Young-diagram inequalities for an SU(3) strip with five sites and four squares per cell

For each n ∈ ℤ, the sites aₙ, bₙ, cₙ, dₙ and fₙ have three states (colours), P swaps two sites, and

H = Σₙ [−P(aₙ, bₙ) − P(dₙ, fₙ) − P(aₙ, dₙ) − P(bₙ, fₙ) + 2 [P(bₙ, cₙ) + P(cₙ, dₙ)] − P(dₙ, bₙ₊₁) − P(fₙ, aₙ₊₁)].

Bound the ground-state energy per cell, e, in exact rationals.

Bounds and percentage ranges are rounded outwards (lower ends down, upper ends up), but values after ≈ are rounded to the nearest. The gap and percentages come from the printed bounds.

Averaged over n, let x = ⟨P(aₙ, bₙ) + P(dₙ, fₙ)⟩/2, y = ⟨P(aₙ, dₙ) + P(bₙ, fₙ)⟩/2, z = ⟨P(bₙ, cₙ) + P(cₙ, dₙ)⟩/2, u = ⟨P(dₙ, bₙ₊₁)⟩ and v = ⟨P(fₙ, aₙ₊₁)⟩, so that e = −2x − 2y + 4z − u − v. A block here is two groups of sites, with one coupling inside each and one between them. The sum P(A) of all swaps in a group equals Σ(column − row) over the boxes of its Young diagram, which has at most three rows and is written by row lengths. The swaps across are P(A; B) = P(A ∪ B) − P(A) − P(B), and α⊗β → γ gives the diagrams of A, B and A ∪ B. A block's lowest level, averaged over its images under the lattice's symmetries, is a linear inequality on the means, and a linear program combines these.

Single bonds give x ≤ 1, y ≤ 1, z ≥ −1, u ≤ 1 and v ≤ 1, so e ≥ −2 − 2 − 4 − 1 − 1 = −10. Such blocks of three, four, five or six gain nothing in x, y, z, u and v alone.

Bring in the uncoupled p = ⟨P(bₙ, dₙ)⟩, which must cancel in the end:
- −2P(b₁, d₁; a₁) + P(b₁, d₁) is least for [11]⊗[1] → [21], at −2(0 + 1) + (−1) = −3, tied with [2]⊗[1] → [3], so −2x − 2y + p ≥ −3.
- 2P(b₁, d₁; c₁) − P(b₁, d₁) is least for [11]⊗[1] → [111], at 2(−3 + 1) − (−1) = −3, tied with [2]⊗[1] → [21], so 4z − p ≥ −3.
Then e = (−2x − 2y + p) + (4z − p) − u − v ≥ −3 − 3 − 1 − 1 = −8. An optimal point is x = 1, y = 0, z = −1, u = 1, v = 1, p = −1.

All two-group blocks of up to six among seven consecutive sites (ordered a₁, b₁, c₁, d₁, f₁, a₂, …), with 18 unknowns, stay at −8. The uncoupled p was picked with hindsight, by trying subsets of the means in this program's certificate.

From above, take products of antisymmetrized blocks. A swap is −1 inside one, and between blocks its mean is the chance of equal colours. Periods of 1 and 2 cells were searched.
- Single sites, repeated every cell: give colour 1 to a₁, b₁, d₁, f₁ and colour 2 to c₁. Then x = 1, y = 1, z = 0, u = 1 and v = 1, so e ≤ −6.
- Pairs: nothing lower was found.
- Up to three sites, repeated every cell: antisymmetrize b₁c₁d₁ in a singlet; give colour 1 to a₁, f₁. Then x = 1/3, y = 1/3, z = −1, u = 1/3 and v = 1, so e ≤ −20/3 ≈ −6.6667.

Numerically, weighted clusters of 9 sites certify e ≥ −7.435 (0.4 s for the best cluster tried), and a matrix-product state of bond dimension 32 certifies e ≤ −7.401 (2 s). The gap between the rational bounds −8 and −20/3 is 1.333, about 20% of the best upper bound's depth below the infinite-temperature energy of −2/3. By the numerical bounds, the rational lower bound's own error is 42 to 45% of that gap.

The matrix-product state has x = 0.9428, y = 0.9424, z = −0.4445, u = 0.8605, v = 0.9924 and p = 0.9985 (uncertified). Its excess over −8 is the sum of each inequality's slack times its multiplier:

inequality | slack | multiplier | product
−2x − 2y + p ≥ −3 | 0.2281 | 1 | 0.2281
4z − p ≥ −3 | 0.2235 | 1 | 0.2235
u ≤ 1 | 0.1395 | 1 | 0.1395
v ≤ 1 | 0.0076 | 1 | 0.0076

These products, from the rounded means, add up to 0.5987.